A Delsarte–Yudin test of the axes through the matrices of PGL(2, 7) as a ground state of 1/r⁴ on ℝP⁴⁸

N = 336 undirected axes in ℝ⁴⁹ act as classical particles. Two at an angle θ have the distance r = sin θ. The energy E sums 1/r⁴ over all 56280 pairs, and E₀ is its minimum. The candidate is the axes through the Möbius maps of the projective line over GF(7), as orthogonal 7×7 matrices on the vectors of zero sum, scaled to unit Frobenius norm.

Bounds are rounded outwards (lower ones down, upper ones up). Unlike other decimals, differences from a bound (also as percentages) use its printed value.

If g⁻¹g′ fixes j points, the inner product of g and g′ is (j − 1)/7. Besides the identity, the group has 147 elements with j = 0, 48 elements with j = 1, 140 elements with j = 2. For axes these inner products are squared.

With t = cos²θ, a pair has f(t) = 1/(1 − t)². The zonal polynomials of ℝP⁴⁸ are P₁ = (49t − 1)/48, P₂ = (901t² − 102t + 1)/800, P₃ = (11077t³ − 2915t² + 159t − 1)/8320, … Decimals are calculated from unrounded values, and then rounded.
t | partners n | f | P₁ | P₂ | P₃
0 | 48 | 1 | −1/48 | 1/800 | −1/8320
1/49 | 287 | 2401/2304 | 0 | −53/60025 | 1034/7647185
So E/N = ½ Σ n f = 799679/4608. The candidate's structure factors S_k = 1 + Σ n P_k are S₁ = 0, S₂ = 13833/17150, S₃ = 1.0330, so it's a 1-design. Any configuration's S_k are sums of squares, and for h = Σ c_k P_k,
2E/N = 336c₀ − h(1) + Σ n (f − h) + Σ_(k≥1) c_k S_k.
A bound needs h ≤ f and c₁, c₂, … ≥ 0.

Interpolating f at its own 0, 1/49, 1/49 gives Newton coefficients 1, 4753/2304, 175273/55296, and h = 122743/117504 + (140977/61056) P₁ + 2.8144044 P₂. It proves E₀/N ≥ 172.406, and misses the candidate by (c₂S₂)/2 ≈ 1.14.

With S₁ = 0 the 335 partners have the mean t = 41/2345, so Jensen's inequality suggests a tangent nearby. At t = 1/57, f = 3249/3136 and f′ = 185193/87808, so the tangent is h = 1.0420742 + (555579/268912) P₁. The slack f − h = (3249/87808)(t − 1/57)²(85 − 57t)/(1 − t)² is nonnegative on [0, 1). Hence E₀/N ≥ (336c₀ − h(1))/2 ≈ (336 × 1.0420742 − 9747/3136)/2, and
173.5144 ≤ E₀/N ≤ 173.5415.

These bounds differ by 0.0271, which is 1.8% of the 1.49 saved over random positions. Of the slack, 85.9% comes from t = 0 and 14.1% from t = 1/49.